Density-matrix bounds for H₃SiCHNH as the C–N bond stretches, (8e, 7o)

The model geometry is Cs, with these bond lengths in Å: C–N 1.27; Si–C 1.90; N–H1 1.02; C–H2 1.10; Si–H3 1.49; Si–H4, Si–H5 1.49. Angles: N–C–Si 127°, H2–C–Si 118°, H3–Si–C 108°, H4–Si–C 110°, H1–N–C 112°. Dihedrals: H4–Si–C–N −120°, N–C–Si–H3 0°, H1–N–C–Si 0°, H2–C–Si–H3 180°. From there C–N is set to r = 1.1, 1.27, 1.5, 1.8, 2.2, 2.5 and 3.2 Å, the pieces moving rigidly. At each point H is the Coulomb Hamiltonian of 8 electrons in the 7 natural orbitals of a ¹A′ CASSCF/cc-pVDZ solution, with 12 inner orbitals (10 a′, 2 a″) kept full. This finite model is defined by its integrals in double precision, and its lower bounds say nothing about the continuum.

Orbitals at 1.27 Å (Cs labels; main atomic weights):
1 (a′): on N; N 2s 67%, N 2p 19%
2 (a′): σ(C–N); N 2p 46%, C 2p 28%
3 (a′): σ(Si–H3); H3 1s 47%, Si 3p 26%
4 (a″): π(C–N); N 2p 53%, C 2p 45%
5 (a″): π*(C–N); C 2p 52%, N 2p 46%
6 (a′): σ*(C–N); C 2p 22%, N 2p 19%, H3 1s 13%
7 (a′): σ*(C–N, Si–H3); H3 1s 28%, Si 3p 20%, Si 3s 14%

E(r) is H's lowest singlet eigenvalue, in millihartree (mEh) from −384.126 hartree. The correlation energy will mean its depth below the restricted Hartree–Fock solution of H that is reached from Φ, the closed-shell determinant of these orbitals with most weight in that state. How do the lower bounds hold up along this path, and do MP2 or coupled cluster fall below them?

Energy bounds are rounded outwards (lower ones down, upper ones up), and MP2, CCSD and CCSD(T) energies towards E. The bounds' gaps, and the percentages that follow, come from the printed numbers.

⟨H⟩ is linear in the one- and two-electron density matrices (the moments), so its minimum under conditions that every state obeys is a lower bound, here certified in interval arithmetic. The minimizing moments are called the optimum. With annihilators a, occupations n = a†a and their total N, ⟨B†B⟩ ≥ 0 for any linear combination B of monomials aa (D), a†a† (Q) or a†a (G). For aaa (T1) or a†aa (T2), the three-electron terms cancel in ⟨B†B + BB†⟩ ≥ 0. The moments are spin-invariant, and obey the sum rules ⟨X(N − 8)⟩ = ⟨XS_z⟩ = 0 for X = 1 or a†a.

Full CI gives the trial state Ψ (¹A′), which is numerically exact, so the gaps below are the lower bounds' own slack.
r | natural occupations | weight of Φ | correlation energy | E ≤
1.1 Å | 2.00 1.99 1.98 1.96 0.04 0.02 0.01 | 0.96 | 63.8 | −10.504
1.27 Å | 2.00 1.98 1.98 1.93 0.07 0.02 0.02 | 0.95 | 80.8 | −81.085
1.5 Å | 2.00 1.98 1.96 1.86 0.14 0.04 0.02 | 0.90 | 110 | −51.177
1.8 Å | 2.00 1.98 1.91 1.71 0.29 0.09 0.02 | 0.81 | 157 | 29.107
2.2 Å | 2.00 1.98 1.72 1.39 0.61 0.29 0.02 | 0.59 | 186 | 100.842
2.5 Å | 2.00 1.98 1.48 1.18 0.82 0.52 0.02 | 0.41 | 178 | 121.294
3.2 Å | 2.00 1.98 1.16 1.04 0.96 0.84 0.02 | 0.24 | 176 | 130.390

Lower bounds, with each gap as a share of the correlation energy:
r | DQ | DQG | DQG+T1 | DQG+T1+T2
1.1 Å | −116.4 (166%) | −12.313 (2.8%) | −10.993 (0.77%) | −10.518 (0.022%)
1.27 Å | −231.4 (186%) | −83.75 (3.3%) | −82.008 (1.1%) | −81.130 (0.056%)
1.5 Å | −291 (218%) | −55.92 (4.3%) | −53.26 (1.9%) | −51.429 (0.23%)
1.8 Å | −364 (250%) | 21.26 (5.0%) | 25.53 (2.3%) | 28.240 (0.55%)
2.2 Å | −452 (297%) | 94.96 (3.2%) | 98.35 (1.3%) | 99.955 (0.48%)
2.5 Å | −506 (352%) | 116.41 (2.7%) | 120.223 (0.60%) | 120.990 (0.17%)
3.2 Å | −602 (416%) | 128.970 (0.81%) | 130.188 (0.11%) | 130.375 (0.0085%)
mean seconds | 0.2 | 0.3 | 0.6 | 3.3

Next is the DQG optimum, uncertified. An eigenvalue is the least value of a condition's mean square over B with coefficients of norm 1 (– if above −10⁻⁵).
r | DQG gap | largest difference from Ψ's occupations | T1 eigenvalue | T2 eigenvalue | gap closed by T1
1.1 Å | 1.809 | 0.0034 | −0.0011 | −0.0019 | 73%
1.27 Å | 2.665 | 0.0063 | −0.0019 | −0.0029 | 65%
1.5 Å | 4.743 | 0.013 | −0.0041 | −0.0070 | 56%
1.8 Å | 7.847 | 0.0090 | −0.013 | −0.022 | 54%
2.2 Å | 5.882 | 0.042 | −0.023 | −0.038 | 58%
2.5 Å | 4.884 | 0.034 | −0.047 | −0.080 | 78%
3.2 Å | 1.420 | 0.035 | −0.067 | −0.11 | 86%

At 1.27 Å, Ψ has the leading weights |2222000⟩ 0.945, |2220200⟩ 0.029, |2121110⟩ 0.0064 (digits are occupations of that point's natural orbitals, in order). The DQG optimum violates T1, for example on orbitals 2 [σ(C–N)], 3 [σ(Si–H3)] and 7 [σ*(C–N, Si–H3)]. For B = a₇↑a₃↑a₂↑ (braces are anticommutators), {B†, B} = n₂↑n₃↑n₇↑ + (1−n₂↑)(1−n₃↑)(1−n₇↑) = 1 − n₂↑ − n₃↑ − n₇↑ + n₂↑n₃↑ + n₂↑n₇↑ + n₃↑n₇↑ has the mean 0.0003 in Ψ, but −0.0006 in that optimum. Alone, this inequality gives E ≥ −83.73, closing 0.8% of the gap.

That optimum also violates T2, for example on orbitals 5 [π*(C–N)], 6 [σ*(C–N)] and 7 [σ*(C–N, Si–H3)]. Take B₁ = a†₇↓a₆↑a₅↑, B₂ = a†₆↓a₇↑a₅↑ and B₃ = a†₇↓a₇↑a₅↑.
rounded mean of | Ψ | DQG
{B₁†, B₁} = n₅↑n₆↑(1−n₇↓) + (1−n₅↑)(1−n₆↑)n₇↓ = n₇↓ + n₅↑n₆↑ − n₅↑n₇↓ − n₆↑n₇↓ | 0.0062 | 0.0044
{B₂†, B₂} = n₅↑(1−n₆↓)n₇↑ + (1−n₅↑)n₆↓(1−n₇↑) | 0.0046 | 0.0031
{B₃†, B₃} = n₅↑n₇↑(1−n₇↓) + (1−n₅↑)(1−n₇↑)n₇↓ | 0.0038 | 0.0028
{B₁†, B₂} = −[n₅↑ + (1−n₅↑)]a†₆↑a†₆↓a₇↓a₇↑ = −a†₆↑a†₆↓a₇↓a₇↑ | −0.0029 | −0.0031
{B₁†, B₃} = [n₅↑(1−n₇↓) − (1−n₅↑)n₇↓]a†₆↑a₇↑ = (n₅↑ − n₇↓)a†₆↑a₇↑ | 0.0031 | 0.0029
{B₂†, B₃} = −[n₅↑n₇↑ − (1−n₅↑)(1−n₇↑)]a†₇↓a₆↓ = (1 − n₅↑ − n₇↑)a†₇↓a₆↓ | 0.0006 | 0.0004
For B = B₁ + B₂ − B₃, the last column gives ⟨B†B + BB†⟩ = 0.0044 + 0.0031 + 0.0028 − 2×0.0031 − 2×0.0029 − 2×0.0004 = −0.0025, against 0.0014 in Ψ. Alone, this 3×3 block gains next to nothing.

At 1.8 Å, where the DQG gap is largest in mEh, Ψ has the leading weights |2222000⟩ 0.811, |2220200⟩ 0.118, |2211110⟩ 0.031. The DQG optimum violates T1, for example on orbitals 4 [π(C–N)], 5 [π*(C–N)] and 6 [σ*(C–N)]. Take B₁ = a₆↓a₅↑a₄↑ and B₂ = a₆↑a₅↑a₄↓.
rounded mean of | Ψ | DQG
{B₁†, B₁} = n₄↑n₅↑n₆↓ + (1−n₄↑)(1−n₅↑)(1−n₆↓) = 1 − n₄↑ − n₅↑ − n₆↓ + n₄↑n₅↑ + n₄↑n₆↓ + n₅↑n₆↓ | 0.009 | 0.004
{B₂†, B₂} = n₄↓n₅↑n₆↑ + (1−n₄↓)(1−n₅↑)(1−n₆↑) | 0.003 | −0.002
{B₁†, B₂} = [n₅↑ + (1−n₅↑)]a†₄↑a†₆↓a₆↑a₄↓ = a†₄↑a†₆↓a₆↑a₄↓ | 0.004 | 0.008
The last column's −0.002 for B₂ is already impossible, and the cross term makes it worse. For B = B₁ − B₂, ⟨B†B + BB†⟩ = 0.004 − 0.002 − 2×0.008 = −0.014, against 0.004 in Ψ. Alone, this 2×2 block gives E ≥ 21.68, closing 5.4% of the gap.

That optimum also violates T2, for example on orbitals 3 [σ(C–N)], 4 [π(C–N)] and 5 [π*(C–N)]. Take B₁ = a†₃↑a₅↑a₄↑ and B₂ = a†₃↓a₅↓a₄↑.
rounded mean of | Ψ | DQG
{B₁†, B₁} = (1−n₃↑)n₄↑n₅↑ + n₃↑(1−n₄↑)(1−n₅↑) = n₃↑ − n₃↑n₄↑ − n₃↑n₅↑ + n₄↑n₅↑ | 0.009 | 0.004
{B₂†, B₂} = (1−n₃↓)n₄↑n₅↓ + n₃↓(1−n₄↑)(1−n₅↓) | 0.004 | −0.002
{B₁†, B₂} = −[n₄↑ + (1−n₄↑)]a†₃↓a†₅↑a₅↓a₃↑ = −a†₃↓a†₅↑a₅↓a₃↑ | −0.005 | −0.008
The last column's −0.002 for B₂ is already impossible, and the cross term makes it worse. For B = B₁ + B₂, ⟨B†B + BB†⟩ = 0.004 − 0.002 − 2×0.008 = −0.014, against 0.003 in Ψ. Alone, this 2×2 block gives E ≥ 21.58, closing 4.1% of the gap.

At 3.2 Å, Ψ has the leading weights |2222000⟩ 0.240, |2211110⟩ 0.234, |2220200⟩ 0.216. The DQG optimum violates T1, for example on orbitals 3 [σ(C–N)], 4 [π(C–N)], 5 [π*(C–N)] and 6 [σ*(C–N)]. Take B₁ = a₅↓a₅↑a₃↑ and B₂ = a₆↓a₅↑a₄↑.
rounded mean of | Ψ | DQG
{B₁†, B₁} = n₃↑n₅↑n₅↓ + (1−n₃↑)(1−n₅↑)(1−n₅↓) = 1 − n₃↑ − n₅↑ − n₅↓ + n₃↑n₅↑ + n₃↑n₅↓ + n₅↑n₅↓ | 0.375 | 0.492
{B₂†, B₂} = n₄↑n₅↑n₆↓ + (1−n₄↑)(1−n₅↑)(1−n₆↓) | 0.157 | 0.010
{B₁†, B₂} = [n₅↑ + (1−n₅↑)]a†₃↑a†₅↓a₆↓a₄↑ = a†₃↑a†₅↓a₆↓a₄↑ | 0.242 | 0.171
In the last column the cross term's size exceeds the Cauchy–Schwarz limit √(0.492×0.010) = 0.070. For B = B₁ − 2B₂, ⟨B†B + BB†⟩ = 0.492 + 4×0.010 − 4×0.171 = −0.152, against 0.035 in Ψ. Alone, this 2×2 block, the better of two tried, gives E ≥ 129.193, closing 16% of the gap.

MP2, CCSD (iterated from the CISD amplitudes) and CCSD(T) are floating-point values for the same H, on the restricted Hartree–Fock solution that Φ relaxes to. A value below a lower bound is marked with the first rung that shows it. A – means that the method was not run, the reference being too poor, or did not converge. Unmarked values lie above E.
r | HOMO–LUMO gap (hartree) | MP2 | CCSD | CCSD(T)
1.1 Å | 0.90 | 4.6 | −10.373 | −10.424
1.27 Å | 0.71 | −62.4 | −80.76 | −80.85
1.5 Å | 0.54 | −28.4 | −50.10 | −50.28
1.8 Å | 0.40 | 55.5 | 32.9 | 31.8
2.2 Å | 0.37 | 256.6 | 118.7 | 35.0 < DQG
2.5 Å | 0.41 | 281.3 | – | –
3.2 Å | 0.42 | 290.5 | – | –
CCSD(T) is below this H's exact energy at 2.2 Å, by at least 99.955 − 35.0 = 64.955 mEh (35% of the correlation energy).

One point's lower bound and another's upper bound enclose E(3.2 Å) − E(1.27 Å), which the trial energies put at 211.475.
conditions | at least | at most | width over that
DQG | 128.970 − (−81.085) = 210.055 | 130.390 − (−83.75) = 214.14 | 1.9%
DQG+T1 | 130.188 − (−81.085) = 211.273 | 130.390 − (−82.008) = 212.398 | 0.53%
DQG+T1+T2 | 130.375 − (−81.085) = 211.46 | 130.390 − (−81.130) = 211.52 | 0.028%
DQG proves that 1.27 Å is the lowest of these points in this orbital space, whereas DQ cannot rule out 1.1 Å, 1.5 Å, 1.8 Å, 2.2 Å, 2.5 Å or 3.2 Å.